Ground-state conditions on ⟨XX + YY⟩ for the spin-1/2 XXZ model in a field on an eight-coordinated hexagonal net, J = (1, 0.6), Δ = 0.5, h = 6

Spins 1/2 with Pauli matrices X, Y, Z sit on an infinite eight-coordinated hexagonal net. Its 3D cell has three sites (A1 to A3), and A2(1,0,0) is A2 shifted by (1,0,0) cells. Each cell's twelve bonds form two symmetry classes:
class 1, J₁ = 1: A1–A2, A1–A2(1,0,0), A1–A3, A1–A3(0,−1,0), A2–A3, A2–A3(−1,−1,0) (making sheets)
class 2, J₂ = 0.6: A1–A2(1,1,1), A1–A2(1,1,−1), A1–A3(1,0,1), A1–A3(1,0,−1), A2–A3(0,−1,1), A2–A3(0,−1,−1) (making one-dimensional strands)
H = Σ J (XᵢXⱼ + YᵢYⱼ + Δ ZᵢZⱼ) − h Σ Zᵢ counts each bond once, with Δ = 0.5 and h = 6. Bound t₂, the mean of ⟨XX + YY⟩ over the class-2 bonds, from both sides, for every periodic state that has the least energy per site, e.

Bounds and ranges are rounded outwards (lower ends down, upper ends up), and a tiny safety margin can shift even round values. Widths and percentages come from the printed numbers.

Let t₁, t₂ be the means of ⟨XX + YY⟩ over each class, z₁, z₂ those of ⟨ZZ⟩ over each class and m that of ⟨Z⟩ over the sites. Then e = 2t₁ + 1.2 t₂ + z₁ + 0.6 z₂ − 6m. Averaged over spin rotations about z, a bond has ⟨XX⟩ = ⟨YY⟩ = t/2. A ground state is stationary, ⟨[H, O]⟩ = 0 for any local O. It is also stable, ⟨P†[H, P]⟩ ≥ 0, as no local operator P can lower its energy (Bratteli–Kishimoto–Robinson). Both conditions are linear in the state, so they survive averaging over symmetries.

Call A1 site 0 and its neighbours A2, A3, A2(1,0,0), A3(0,−1,0), A3(1,0,1), A3(1,0,−1), A2(1,1,1), A2(1,1,−1) sites 1 to 8. Then
  [H, X₀]/2i = −6Y₀ + 0.5 Y₀Z₁ + 0.5 Y₀Z₂ + 0.5 Y₀Z₃ + 0.5 Y₀Z₄ + 0.3 Y₀Z₅ + 0.3 Y₀Z₆ + 0.3 Y₀Z₇ + 0.3 Y₀Z₈ − Z₀Y₁ − Z₀Y₂ − Z₀Y₃ − Z₀Y₄ − 0.6 Z₀Y₅ − 0.6 Z₀Y₆ − 0.6 Z₀Y₇ − 0.6 Z₀Y₈
  [H, Y₀]/2i = 6X₀ − 0.5 X₀Z₁ − 0.5 X₀Z₂ − 0.5 X₀Z₃ − 0.5 X₀Z₄ − 0.3 X₀Z₅ − 0.3 X₀Z₆ − 0.3 X₀Z₇ − 0.3 X₀Z₈ + Z₀X₁ + Z₀X₂ + Z₀X₃ + Z₀X₄ + 0.6 Z₀X₅ + 0.6 Z₀X₆ + 0.6 Z₀X₇ + 0.6 Z₀X₈
For P = aX₀ + ibY₀, stability reads a²(6m − 2z₁ − 1.2 z₂ − 2t₁ − 1.2 t₂) + 2ab(−6 + 3.2 m) + b²(6m − 2z₁ − 1.2 z₂ − 2t₁ − 1.2 t₂) ≥ 0 for all real a and b. In particular a = ±b gives 18.4 m − 4z₁ − 2.4 z₂ − 4t₁ − 2.4 t₂ − 12 ≥ 0 and 5.6 m − 4z₁ − 2.4 z₂ − 4t₁ − 2.4 t₂ + 12 ≥ 0.

Any state bounds e from above. These repeat a unit along the given cell vectors, perhaps with commuting or disjoint gates on top, so that interval arithmetic can evaluate them on the infinite lattice.
optimized unit | repeated by | e ≤
twelve unentangled spins | (1,2,0) (1,0,1) (0,0,2) | −4.5097
six spins with 24 commuting gates exp(−iθSᶻSᶻ), one a bond, in local axes | (1,0,0) (0,1,1) (0,0,2) | −4.5140
one 16-site and one 8-site cluster | (1,2,0) (1,0,1) (1,0,−3) | −4.5205
one 16-site and one 8-site cluster joined by six 4-site gates | (1,2,0) (1,0,1) (1,0,−3) | −4.5271

The matrix ⟨P†Q⟩ over any list of operators is positive semidefinite in every state. A ground state averaged over symmetries keeps its energy, so entries can be equated under translations and 12 point operations, and many vanish or coincide by spin symmetries and time reversal. Optimizing over the remaining entries, or moments, is a semidefinite program, whose dual certificate is verified in interval arithmetic. The list is centred on A1, with 1 included, and reach is the sum of an operator's sites' distances from the centre, in bonds. This positivity uses X, Y, Z to reach 2 (153); H's own bond strings to reach 2 (30); other Pauli strings on bonds to reach 2 (60). Stability uses X, Y, Z to reach 1 (27); bond strings to reach 1 (72). The equations come from those short products O of two listed operators whose commutator needs no new moment. Each row minimizes and maximizes t₂, and also e where no trial energy is assumed.
row | constraints | moments | equations | t₂ | width, of the possible 4 | e | seconds for t₂
1 | positivity, and e at most the unentangled state's | 525 | 0 | −0.891 to −0.137 | 19% | ≥ −4.7753 | 0.7
2 | positivity, and e at most the best trial state's | 525 | 0 | −0.883 to −0.158 | 18% | ≥ −4.7753 | 0.9
3 | positivity and stationarity, with no trial state | 525 | 7 | −1.171 to 1.171 | 59% | −4.7752 to 7.6001 | 0.7
4 | row 3, and stability for P on one site | 525 | 7 | −0.825 to 0.001 | 21% | −4.7752 to −4.3999 | 0.7
5 | row 3, and stability for sums of one-site operators | 525 | 7 | −0.751 to 0.001 | 19% | −4.7752 to −4.3999 | 1
6 | row 5, with bond strings in those sums | 978 | 27 | −0.749 to 0.001 | 19% | −4.7752 to −4.3999 | 2
7 | row 6 without stationarity | 978 | 0 | −0.749 to 0.001 | 19% | −4.7753 to −4.3999 | 2
8 | row 6, and e at most the best trial state's | 978 | 27 | −0.749 to −0.158 | 15% | ≥ −4.7752 | 3
9 | row 8 with longer lists | 3279 | 41 | −0.722 to −0.159 | 14% | ≥ −4.7274 | 50

Row 9 takes X, Y, Z to reach 3 (459); H's own bond strings to reach 3 (186) for positivity. The trial energy alone (row 2) leaves a window of 0.725, stability and stationarity alone (row 6) leave 0.75, and together (row 8) they leave 0.591. With no wavefunction at all, the conditions prove e ≤ −4.3999, which is weaker than even the unentangled state.

The rows' certificates aren't printed. Row 9 gives the best lower bound on e, and a trial state the best upper one. So −4.7274 ≤ e ≤ −4.5271, which is 0.0174 to 0.2177 below the unentangled state's −4.5097.
The result is −0.722 ≤ t₂ ≤ −0.159, from row 9. The unentangled state has −0.293, and the best trial state has −0.322. Row 8 also bounds other symmetry-averaged means:
mean | proved range
t₁ | −0.467 to −0.079
z₁ | 0.060 to 0.842
z₂ | 0.046 to 0.842
XX on A1–A3(1,0,0) (2 steps apart) | −0.144 to 0.453
XX on A1–A2(0,0,1) (2 steps apart) | −0.151 to 0.216
XX on A1–A1(0,0,1) (3 steps apart) | −0.441 to 0.304

At other fields, row 6 needs no trial state to give:
h | t₂ | e | width of e's range, relative to its lower end
2 | −1.150 to 0.374 | −2.9404 to −0.9978 | 66%
4 | −1.009 to 0.274 | −3.6356 to −2.4400 | 33%
8 | −0.001 to 0.001 | −6.4001 to −6.3999 | 0.0031%
14 | −0.001 to 0.001 | −12.4003 to −12.3995 | 0.0065%
The row for h = 10 is left out, as the solver stopped short there.